Quenched free energy of a disordered frustrated Ising chain

Ising spins ± sit on an infinite chain. A step adds a spin, with weight x if it equals the last one, times y if it differs from the one before that. Steps are independently of type A with x = 1, B with x = 2 or C with x = 3, with probabilities 1/2, 1/4 and 1/4, and y = 4 throughout. Bound γ = lim ⟨ln Z⟩/N = −βf per step.

Bounds are rounded outwards (lower ones down, upper ones up), and the gaps between them come from the printed numbers.

The state is the last two spins, equal or not. From the old state (row) to the new (column), the transfer matrices are A = [1 4; 4 1], B = [2 4; 8 1] and C = [3 4; 12 1].

By Jensen, averaging Z itself bounds γ from above: (1/2)A + (1/4)B + (1/4)C = [7 16; 28 4]/4 has the characteristic polynomial 4λ² − 11λ − 105 and top eigenvalue (11 + √1801)/8 ≈ 6.6798, so γ ≤ 1.8991. Multiplying each type's matrix by some c > 0 only adds ⟨ln c⟩ to γ, but can improve this annealed bound (Morita). Annealing shifts the types' frequencies to 0.385, 0.269 and 0.346, and c = (7, 5, 4) counters that. It gives [36 92; 144 23]/4, with eigenvalue (59 + √53161)/8 ≈ 36.1958, and subtracting (1/2) ln 7 + (1/4) ln 5 + (1/4) ln 4 leaves γ ≤ 1.8671. Such weights on runs of 2 and 3 steps give 1.86641 and 1.86627. From below, ln Z is convex in the entries' logarithms, so each entry may be replaced by its geometric mean: [1.5651 4; 6.2603 1] has eigenvalue 6.2946, and γ ≥ 1.8396.

End the product of matrices with the column e = (1, 1), which doesn't change γ. A step M after the k steps W multiplies Z by a weighted mean of the ratios of WMe's components to We's, whatever came earlier. So the mean logarithms of the least and greatest ratio bound γ.
k = 0: Ae = (5, 5): 5; Be = (6, 9): 6 to 9; Ce = (7, 13): 7 to 13. So (1/2) ln 5 + (1/4) ln 6 + (1/4) ln 7 ≤ γ ≤ (1/2) ln 5 + (1/4) ln 9 + (1/4) ln 13, or 1.739 ≤ γ ≤ 1.996.
k = 1: AAe = (25, 25): 5; ABe = (42, 33): 33/5 to 42/5; ACe = (59, 41): 41/5 to 59/5; BAe = (30, 45): 5; BBe = (48, 57): 19/3 to 8; BCe = (66, 69): 23/3 to 11; CAe = (35, 65): 5; CBe = (54, 81): 81/13 to 54/7; CCe = (73, 97): 97/13 to 73/7. So 1.786 ≤ γ ≤ 1.934.
k = 2: AAAe = (125, 125): 5; AABe = (174, 201): 174/25 to 201/25; AACe = (223, 277): 223/25 to 277/25; ABAe = (210, 165): 5; ABBe = (276, 249): 46/7 to 83/11; ABCe = (342, 333): 57/7 to 111/11; ACAe = (295, 205): 5; ACBe = (378, 297): 378/59 to 297/41; ACCe = (461, 389): 461/59 to 389/41; BAAe = (150, 225): 5; BABe = (216, 369): 36/5 to 41/5; BACe = (282, 513): 47/5 to 57/5; BBAe = (240, 285): 5; BBBe = (324, 441): 27/4 to 147/19; BBCe = (408, 597): 17/2 to 199/19; BCAe = (330, 345): 5; BCBe = (432, 513): 72/11 to 171/23; BCCe = (534, 681): 89/11 to 227/23; CAAe = (175, 325): 5; CABe = (258, 537): 258/35 to 537/65; CACe = (341, 749): 341/35 to 749/65; CBAe = (270, 405): 5; CBBe = (372, 633): 62/9 to 211/27; CBCe = (474, 861): 79/9 to 287/27; CCAe = (365, 485): 5; CCBe = (486, 729): 486/73 to 729/97; CCCe = (607, 973): 607/73 to 973/97. So 1.826 ≤ γ ≤ 1.910.

Gaps are relative to the plain annealed bound's excess over the last row's midpoint, 0.0329.
k | sequences | γ ≥ | γ ≤ | gap | time
2 | 27 | 1.826 | 1.910 | 255% | <0.01 s
3 | 81 | 1.841 | 1.888 | 143% | <0.01 s
4 | 243 | 1.853 | 1.881 | 85% | <0.01 s
5 | 729 | 1.858 | 1.874 | 49% | <0.01 s
6 | 2,187 | 1.8622 | 1.8707 | 26% | 0.01 s
7 | 6,561 | 1.8636 | 1.8685 | 15% | 0.03 s
8 | 19,683 | 1.8649 | 1.8677 | 8.5% | 0.1 s
10 | 177,147 | 1.86579 | 1.86665 | 2.6% | 0.9 s

The periodic chain ABCA = [774 936; 576 1089] grows at 1.8570 per step, below γ. Long pure stretches, with eigenvalues 5, (3 + √129)/2 and 9, give 1.8468, below γ.